Solvable potentials from below for a Morse-like well

(a) A particle on the line has H = −d²/dx² + V with V = (1/2)e^(−3x) − (1/2)e^(−2x) − 6e^(−x) (ħ²/2m = 1). E₀ < E₁ < … are its levels. Bound the first levels from below, each by its own solvable potential, and enclose the spacing E₁ − E₀.
(b) As in (a), with V = (1/2)e^(−3x) − (1/2)e^(−2x) − 10e^(−x).

Bounds are rounded outwards (lower ones down, upper ones up). Percentages and bounds on E₁ − E₀ come from the rounded numbers as printed.

(a) Put y = e^(−x) > 0, so that y′ = −y and V = y³/2 − y²/2 − 6y.

By the min–max principle, V ≥ V₀ + C everywhere puts each level at least C above the matching level of V₀. The best V₀ can differ for each n.

Level n = 0. The Morse potential V₀ = 16y²/9 − 76y/9 has levels eₙ = −(8/3 − n)² for n < 8/3, and a continuum from 0. Since
  V − V₀ + 3/8 = y³/2 − 41y²/18 + 22y/9 + 3/8 = (1/2)y(y − 7/3)² + (1/18)(y − 5/2)² + 1/36 ≥ 0
min–max gives E₀ ≥ −64/9 − 3/8 = −539/72.

Level n = 1. The Morse potential V₀ = 25y²/16 − 65y/8 has levels eₙ = −(11/4 − n)² for n < 11/4, and a continuum from 0. Since
  V − V₀ + 1/8 = y³/2 − 33y²/16 + 17y/8 + 1/8 = (1/2)y(y − 13/6)² + (5/48)(y − 16/15)² + 7/1080 ≥ 0
min–max gives E₁ ≥ −49/16 − 1/8 = −51/16.

Level n = 2. The Morse potential V₀ = 25y²/16 − 65y/8 has levels eₙ = −(11/4 − n)² for n < 11/4, and a continuum from 0. Since
  V − V₀ + 1/20 = y³/2 − 33y²/16 + 17y/8 + 1/20 = (1/2)y(y − 21/10)² + (3/80)(y − 16/15)² + 11/1500 ≥ 0
min–max gives E₂ ≥ −9/16 − 1/20 = −49/80.

Upper bounds. The eigenvalues of H on any two-dimensional subspace, its Ritz values, lie above E₀ and E₁ in turn. Take φ = y^(3/2) e^(−3y/2) and the orthogonal χ = (y − 1)φ. Matrix elements are taken as (g, Hh) = ∫(g′h′ + Vgh). Averaging over the normalized φ², ⟨yⁿ⁺¹⟩/⟨yⁿ⟩ = (n + 3)/3, so ⟨y⟩ = 1, ⟨y²⟩ = 4/3, ⟨y³⟩ = 20/9, ⟨y⁴⟩ = 40/9 and ⟨y⁵⟩ = 280/27. Then
  (φ, Hφ) = ⟨y³/2 + 7y²/4 − 21y/2 + 9/4⟩ = 10/9 + 7/3 − 21/2 + 9/4 = −173/36
  (φ, Hχ) = ⟨y⁴/2 + 5y³/4 − 55y²/4 + 57y/4 − 9/4⟩ = 20/9 + 25/9 − 55/3 + 57/4 − 9/4 = −4/3
  (χ, Hχ) = ⟨y⁵/2 + 3y⁴/4 − 33y³/2 + 32y² − 18y + 9/4⟩ = 140/27 + 10/3 − 110/3 + 128/3 − 18 + 9/4 = −133/108
  ‖χ‖² = ⟨y² − 2y + 1⟩ = 4/3 − 2 + 1 = 1/3
The Ritz values solve (E + 173/36)(E + 133/36) = 16/3, so E₀ ≤ −17/4 − √((5/9)² + 16/3) = −17/4 − √457/9 < −6.62 and E₁ ≤ −17/4 + √((5/9)² + 16/3) = √457/9 − 17/4 < −1.87.

So −7.49 ≤ E₀ ≤ −6.62 and −3.19 ≤ E₁ ≤ −1.87, which gives 3.43 ≤ E₁ − E₀ ≤ 5.62. Numerically (not certified) the levels are −6.697, −1.944 and −0.094, so the lower bounds −7.49, −3.19 and −0.62 miss by 17%, 26% and 11% of the first spacing.

(b) Put y = e^(−x) > 0, so that y′ = −y and V = y³/2 − y²/2 − 10y.

Level n = 0. The Morse potential V₀ = 9y²/4 − 27y/2 has levels eₙ = −(4 − n)² for n < 4, and a continuum from 0. Since
  V − V₀ + 4/5 = y³/2 − 11y²/4 + 7y/2 + 4/5 = (1/2)y(y − 17/6)² + (1/12)(y − 37/12)² + 67/8640 ≥ 0
min–max gives E₀ ≥ −16 − 4/5 = −84/5.

Level n = 1. The Morse potential V₀ = 9y²/4 − 27y/2 has levels eₙ = −(4 − n)² for n < 4, and a continuum from 0. Since
  V − V₀ + 1 = y³/2 − 11y²/4 + 7y/2 + 1 = (1/2)y(y − 3)² + (1/4)(y − 2)² ≥ 0
min–max gives E₁ ≥ −9 − 1 = −10.

Level n = 2. The Morse potential V₀ = 169y²/64 − 481y/32 has levels eₙ = −(33/8 − n)² for n < 33/8, and a continuum from 0. Since
  V − V₀ = y³/2 − 201y²/64 + 161y/32 = (1/2)y(y − 201/64)² + 815y/8192 ≥ 0
min–max gives E₂ ≥ −289/64.

Upper bounds. Take φ = y^(11/3) e^(−2y) and the orthogonal χ = (y − 11/6)φ. Averaging over the normalized φ², ⟨yⁿ⁺¹⟩/⟨yⁿ⟩ = (3n + 22)/12, so ⟨y⟩ = 11/6, ⟨y²⟩ = 275/72, ⟨y³⟩ = 1925/216, ⟨y⁴⟩ = 59675/2592 and ⟨y⁵⟩ = 1014475/15552. Then
  (φ, Hφ) = ⟨y³/2 + 7y²/2 − 74y/3 + 121/9⟩ = 1925/432 + 1925/144 − 407/9 + 121/9 = −1507/108
  (φ, Hχ) = ⟨y⁴/2 + 31y³/12 − 397y²/12 + 187y/3 − 1331/54⟩ = 59675/5184 + 59675/2592 − 109175/864 + 2057/18 − 1331/54 = −1265/576
  (χ, Hχ) = ⟨y⁵/2 + 5y⁴/3 − 2867y³/72 + 9455y²/72 − 7865y/54 + 14641/324⟩ = 1014475/31104 + 298375/7776 − 5518975/15552 + 2600125/5184 − 86515/324 + 14641/324 = −43043/10368
  ‖χ‖² = ⟨y² − 11y/3 + 121/36⟩ = 275/72 − 121/18 + 121/36 = 11/24
The Ritz values solve (E + 1507/108)(E + 3913/432) = 145475/13824, so E₀ ≤ −9941/864 − √((235/96)² + 145475/13824) < −15.5 and E₁ ≤ −9941/864 + √((235/96)² + 145475/13824) < −7.4.

So −16.8 ≤ E₀ ≤ −15.5 and −10.0 ≤ E₁ ≤ −7.4, which gives 5.5 ≤ E₁ − E₀ ≤ 9.4. Numerically (not certified) the levels are −15.65, −7.53 and −2.56, so the lower bounds −16.8, −10.0 and −4.6 miss by 14%, 30% and 25% of the first spacing.